Classical Heisenberg spins on the Shastry–Sutherland lattice, with J₁, J₂, J₃, J₅ and J₇

The infinite Shastry–Sutherland lattice has sites (1,−2), (−2,−1), (2,1), (−1,2), repeated with periods (6,0) and (0,6), with metric R² = x² + y². Each site has a classical unit vector S in three dimensions, and H = Σ J Sᵢ·Sⱼ, counting each pair once, with couplings labelled by symmetry class.

class | R² | example | pairs per site
1 | 8 | (4,−1) to (2,1) | 1/2
2 | 10 | (2,1) to (−1,2) | 2
3 | 20 | (−2,−1) to (2,1) | 1
5 | 34 | (1,−2) to (−4,1) | 2
7 | 58 | (−5,−2) to (2,1) | 2

Bound the ground-state energy per site, E₀, for (J₁, J₂, J₃, J₅, J₇) = (20, 22, 4, 16, −5), (10, 1, −3, 1, 1), (8, −4, 1, 2, −2) and (10, 10, 10, 4, 5).

Decimal bounds are rounded outwards (lower ones down, upper ones up). Gaps come from the printed bounds.

The Luttinger–Tisza method relaxes |S| = 1 on every site to ⟨|S|²⟩ = 1 on average. The energy is then a quadratic form in Fourier modes, so E₀ ≥ min λ(k), where λ is the lowest eigenvalue of Λ = ½ Σ J e^(ik·r), summed over the separations r from one sublattice to another. Here k·r = ux + vy, and the sublattices are those of (2,1), (1,−2), (−1,2) and (−2,−1). The nonzero upper entries are
Λ₁₂ = Λ₃₄ = (1/2)J₂(e^(i(−u+3v)) + e^(i(−u−3v))) + (1/2)J₅(e^(i(5u+3v)) + e^(i(5u−3v))) + (1/2)J₇(e^(i(−7u+3v)) + e^(i(−7u−3v)))
Λ₁₃ = Λ₂₄ = (1/2)J₂(e^(i(3u+v)) + e^(i(−3u+v))) + (1/2)J₅(e^(i(3u−5v)) + e^(i(−3u−5v))) + (1/2)J₇(e^(i(3u+7v)) + e^(i(−3u+7v)))
Λ₁₄ = (1/2)J₁ e^(i(2u−2v)) + (1/2)J₃(e^(i(2u+4v)) + e^(i(−4u−2v)))
Λ₂₃ = (1/2)J₁ e^(i(−2u−2v)) + (1/2)J₃(e^(i(4u−2v)) + e^(i(−2u+4v)))

Symmetric points of the zone, with some exact eigenvalues, are:
k₁ = (0°, 0°): (J₁ − 4J₂ + 2J₃ − 4J₅ − 4J₇)/2, (−J₁ − 2J₃)/2 (×2), (J₁ + 4J₂ + 2J₃ + 4J₅ + 4J₇)/2
k₂ = (30°, 0°)
k₃ = (30°, 30°): (J₁ − 2J₃)/2 (×2), (2J₃ − J₁)/2 (×2)

For (20, 22, 4, 16, −5), in terms of each class's mean C = ⟨Sᵢ·Sⱼ⟩, the energy per site is E = 10C₁ + 44C₂ + 4C₃ + 32C₅ − 10C₇ ≥ −100. A squared sum of the spins a, b, c, … of a cluster is never negative, and averaging it over the cluster's symmetry images constrains these means. Brackets give the classes of its pairs. Elaborate squares can do better than simple ones, but are listed only where they match the best bound from λ.
On the triangle a (4,−1), b (−1,2), c (1,4) [bc in class 1; ab, ac in 5], ⟨|2a + b + c|²⟩ = 6 + 2C₁ + 8C₅, so L₁ = 3 + C₁ + 4C₅ ≥ 0.
On the triangle a (−2,−1), b (5,2), c (1,4) [bc in 3; ac in 5; ab in 7], ⟨|2a − b + 3c|²⟩ = 14 − 6C₃ + 12C₅ − 4C₇, so L₂ = 7 − 3C₃ + 6C₅ − 2C₇ ≥ 0.
On the square a (1,−2), b (−2,−1), c (2,1), d (−1,2) [ab, ac, bd, cd in 2; ad, bc in 3], ⟨|a + b + c + d|²⟩ = 4 + 8C₂ + 4C₃, so L₃ = 1 + 2C₂ + C₃ ≥ 0.
On a (1,−2), b (4,−1), c (2,1), d (8,1), e (1,4) [bc in 1; ab, ac, ce in 2; bd in 3; be in 5; ae, cd in a further class 6, with R² = 36; ad, de in 7], ⟨|a + 2b + 2c − d + 2e|²⟩ = 14 + 8C₁ + 16C₂ − 4C₃ + 8C₅ − 6C₇, so L₄ = 7 + 4C₁ + 8C₂ − 2C₃ + 4C₅ − 3C₇ ≥ 0. So E + 52 = 2L₁ + 2L₂ + 14L₃ + 2L₄ + 4(1 + C₅) ≥ 0.
In floating point, λ = −52, −14.8661, −6 at the symmetric points. The least found is −52, at k₁.
Collinear spins at azimuth k·r + φ on the site at r (one φ for each sublattice), with k = (0°, 0°), φ = (0°, 180°, 180°, 0°), all at polar angle 90° (as whenever none is given), have C = (1, −1, 1, −1, −1) and E = −52. So E₀ = −52. Relative to the size of the upper bound, the gaps were 92% (bonds) and 0 (squares). The lower bound used only ⟨|S|²⟩ = 1, so it holds for every mode. The uniform mode has eigenvalue 80, so at magnetization M, E ≥ −52 + 132M², and a field h ≥ 264, which adds −hM, saturates the spins.

For (10, 1, −3, 1, 1), E = 5C₁ + 2C₂ − 3C₃ + 2C₅ + 2C₇ ≥ −14.
On a (4,−1), b (2,1), c (−1,2), d (1,4) [ab, cd in 1; bc, bd in 2; ac, ad in 5], ⟨|a + b + c + d|²⟩ = 4 + 4C₁ + 4C₂ + 4C₅, so L₅ = 1 + C₁ + C₂ + C₅ ≥ 0.
On a (−2,−1), b (2,1), c (5,2), d (1,4) [bc, bd in 2; ab, cd in 3; ad in 5; ac in 7], ⟨|b + d − a − c|²⟩ = 4 − 4C₃ − 2C₅ + 2C₇, so L₆ = 2 − 2C₃ − C₅ + C₇ ≥ 0.
On the sites of L₄, ⟨|2b + c − a − d − e|²⟩ = 8 + 4C₁ − 8C₂ − 4C₃ − 4C₅ + 4C₇, so L₇ = 2 + C₁ − 2C₂ − C₃ − C₅ + C₇ ≥ 0. So E + 8 = 4L₅ + L₆ + L₇ ≥ 0.
Here λ = −4, −5.0990, −8 at the symmetric points. The least found is −8, at k₃.
Coplanar spins with k = (30°, 30°), φ = (0°, 180°, 120°, 180°) have C = (−1, 0, 1, 0, 0) and E = −8. So E₀ = −8. The gaps were 75% (bonds) and 0 (squares).

For (8, −4, 1, 2, −2), E = 4C₁ − 8C₂ + C₃ + 4C₅ − 4C₇ ≥ −21.
On the sites of L₁, L₈ = ⟨|a + b + c|²⟩ = 3 + 2C₁ + 4C₅ ≥ 0.
On (2,1), (−1,2), (1,4) [bc in 1; ab, ac in 2], L₉ = ⟨|b + c − a|²⟩ = 3 + 2C₁ − 4C₂ ≥ 0.
On the sites of L₃, ⟨|b + c − a − d|²⟩ = 4 − 8C₂ + 4C₃, so L₁₀ = 1 − 2C₂ + C₃ ≥ 0.
On the sites of L₂, L₁₁ = ⟨|a − b + c|²⟩ = 3 − 2C₃ + 2C₅ − 2C₇ ≥ 0. So E + 12 = (5/6)L₈ + (7/6)L₉ + (5/3)L₁₀ + (1/3)L₁₁ + (10/3)(1 − C₇) ≥ 0.
Here λ = −5, −5.6569, −3 at the symmetric points. The least found is −9.8506, at k = (10.9°, 10.9°). A grid of N steps along each reciprocal period misses at most B(2π/N)²/8, where B sums bounds on Λ's second derivatives in those phases. With B = 125/9, the grids N = 8, 64, 8192 (refined only where needed, in interval arithmetic) have the least λ = −9.7284, −9.8487, −9.85059, and so prove E₀ ≥ −10.80, −9.866, −9.8506. The eigenvector there would need |S|² = (0.56, 1.44, 1.44, 0.56) on the sublattices.
Coplanar spins with k = (0°, 15.2°), φ = (0°, 0°, −101°, −101°) have C = (−0.66131, 0.38645, 0.05124, −0.14948, 0.84761) and E ≤ −9.6739. So −9.8506 ≤ E₀ ≤ −9.6739. The gaps were 117% (bonds), 24% (squares) and 1.8% (Luttinger–Tisza).

For (10, 10, 10, 4, 5), E = 5C₁ + 20C₂ + 10C₃ + 8C₅ + 10C₇ ≥ −53.
On the sites of L₆, ⟨|a + b + c + d|²⟩ = 4 + 4C₂ + 4C₃ + 2C₅ + 2C₇, so L₁₂ = 2 + 2C₂ + 2C₃ + C₅ + C₇ ≥ 0. So E + 23 = 5L₃ + 5L₅ + (5/2)L₁₂ + (1/2)(1 + C₅) + (15/2)(1 + C₇) ≥ 0.
Here λ = −23, −5.0990, −5 at the symmetric points. The least found is −23, at k₁.
Collinear spins with k = (0°, 0°), φ = (0°, 180°, 180°, 0°) have C = (1, −1, 1, −1, −1) and E = −23. So E₀ = −23. The gaps were 130% (bonds) and 0 (squares).